The ¹H terms of f¹⁰ with contact repulsion: a test of Hund's first rule by pair counting

Ten spin-½ fermions occupy the 14 states of one l = 3 shell, without spin–orbit coupling. With n_λ the number of pairs of orbital angular momentum λ,
H = 100 n₀ + 27 n₂ + 18 n₄ + 23 n₆,
scaled and rounded from a contact repulsion. Bound E, the lowest of the two ¹H terms, and compare it with the term that Hund's rules pick.

Bounds are rounded outwards (lower ones down, upper ones up), and the distance to Hund's term up. Gaps and percentages come from the printed numbers.

Hund's term ⁵I occurs once and contains the determinant with m = 3, …, −3 up and m = 3, 2, 1 down. That has n₀ = 3/7, n₁ = 30/7, n₂ = 15/7, n₃ = 32/3, n₄ = 27/7, n₅ = 379/21 and n₆ = 39/7, so E(⁵I) ≈ 298.29.

Minimizing ⟨H⟩ over mean n_λ ≥ 0, under conditions that every state obeys, bounds E from below. Of the 45 pairs, spin 0 makes Y = n₁ + n₃ + n₅ = S(S + 1)/2 + 3·10·8/8 = 30 triplets. L = 5 fixes X = 2 n₁ + 6 n₂ + 12 n₃ + 20 n₄ + 30 n₅ + 42 n₆ at 30 + 10·8·12 = 990. So E ≥ 270.0, at n₃ = 35/3, n₄ = 15 and n₅ = 55/3. The squares of the charge and spin multipoles of rank k ≤ 6 can't be negative: G_k = 10 + 2 Σ R_k n_λ ≥ 0 and G′_k = 30 + 2 (Σ_(λ odd) − 3 Σ_(λ even)) R_k n_λ ≥ 0, with the 6j symbol R_k = 7(−1)^λ{3 3 λ; 3 3 k}. The four holes form pairs too. In a channel of w = 2λ + 1 (singlet) or 3(2λ + 1) (triplet) states, reordering the operators counts h_λ = n_λ + w(1 − 2·10/14) ≥ 0 of them, so n₀ ≥ 3/7, n₁ ≥ 27/7, n₂ ≥ 15/7, n₃ ≥ 9, n₄ ≥ 27/7, n₅ ≥ 99/7 and n₆ ≥ 39/7. With v particles unpaired (the seniority), the quasi-spin Casimir gives n₀ = (10 − v)(6 − v)/28. Only v = 4 occurs here, so n₀ = 3/7.

Each step imposes the violated condition that raises the bound most. Only the closest runners-up are named, and bounds come from the unrounded minima.
1. Imposing n₀ ≥ 3/7 gives E ≥ 305.1, at n₀ = 3/7, n₃ = 235/21, n₄ = 102/7 and n₅ = 395/21. In its place, G′₄ (which was −27) would give 304.7, n₆ ≥ 39/7 would give 297.8 and n₂ ≥ 15/7 would give 289.2.
2. G′₄ = 30 − (198 n₀ − 11 n₁ − 99 n₂ + 11 n₃ + 97 n₄ + 17 n₅ + 9 n₆)/33 is −28.8 there. Imposing G′₄ ≥ 0 gives E ≥ 342.2, at n₀ = 3/7, n₁ = 456/35, n₄ = 393/55, n₅ = 594/35 and n₆ ≈ 7.43. In its place, n₆ ≥ 39/7 would give 333.0, n₂ ≥ 15/7 would give 324.4 and G₂ (which was −23) would give 321.4.
3. Imposing n₃ ≥ 9 gives E ≥ 347.1, at n₀ = 3/7, n₁ = 561/70, n₃ = 9, n₄ = 339/55, n₅ = 909/70 and n₆ ≈ 8.41. In its place, G₃ (which was −16) would give 346.6.
4. Imposing n₂ ≥ 15/7 gives E ≥ 348.7, at n₀ = 3/7, n₁ = 291/70, n₂ = 15/7, n₃ = 9, n₄ ≈ 7.57, n₅ ≈ 16.84 and n₆ ≈ 4.86. In its place, G₆ (which was −3.8) would give 347.9.
5. Imposing n₆ ≥ 39/7 gives E ≥ 352.2, at n₀ = 3/7, n₁ = 15/28, n₂ = 15/7, n₃ = 31/2, n₄ = 48/7, n₅ = 391/28 and n₆ = 39/7. In its place, G₂ (which was −2.1) would give 351.6.
6. Imposing n₁ ≥ 27/7 gains nothing, but moves the minimum to n₀ = 3/7, n₁ = 27/7, n₂ = 15/7, n₃ = 31/3, n₄ = 48/7, n₅ = 332/21 and n₆ = 39/7.
7. G₂ = 10 + (60 n₀ + 45 n₁ + 19 n₂ − 10 n₃ − 30 n₄ − 25 n₅ + 25 n₆)/30 is −5/6 there. Imposing G₂ ≥ 0 gains nothing, but moves the minimum to n₀ = 3/7, n₁ = 123/28, n₂ = 15/7, n₃ = 19/2, n₄ = 48/7, n₅ = 451/28 and n₆ = 39/7.
Now all 19 hold. The linear program's multipliers give a certificate, in which no term after the first is negative in this sector. Using Σ n_λ = 45,
H = 2466/7 + 82 h₀ + 9 h₂ + 5 h₆ − 18 (Y − 30) ≥ 2466/7.

The best ¹H vector in 20 determinants, with n_λ ≈ 0.43, 4.65, 2.76, 9.70, 5.35, 15.64, 6.46, gives E ≤ 362.4. Its excess of 10.2 over 352.2 comes from the certificate's terms (multiplier times value in the unrounded state), led by 9·0.617 for h₂ (54%) and 5·0.892 for h₆ (44%). The other 2% is rounding. The linear program (1 ms) leaves a gap of 16% of 64.2, that vector's distance to ⁵I. For O cubic in the fermion operators, O†O + OO† ≥ 0 has no three-body part. These T1 and T2 conditions (0.1 s) raise the bound to 354.6 (gap 12%).
So 56.3 ≤ E − E(⁵I) ≤ 64.2, with the lower bound from the run with T1 and T2, whose own certificate isn't printed. The ¹H terms obey Hund's first rule, as is proved from step 1 on.

Lower and upper bounds on the lowest term of each of these types, measured from ⁵I:
term | how many | linear program | + T1, T2 | at most
¹S | 2 | 53.9 | 53.9 | 72.8
¹D | 4 | 53.9 | 54.2 | 55.5
¹F | 1 | 53.9 | 54.7 | 63.3
¹G | 4 | 53.9 | 55.4 | 61.0
¹H | 2 | 53.9 | 56.3 | 64.2
¹I | 3 | 54.6 | 57.4 | 59.7
¹K | 1 | 56.2 | 58.7 | 64.2
¹L | 2 | 58.0 | 60.3 | 62.1
¹N | 1 | 66.7 | 66.7 | 66.9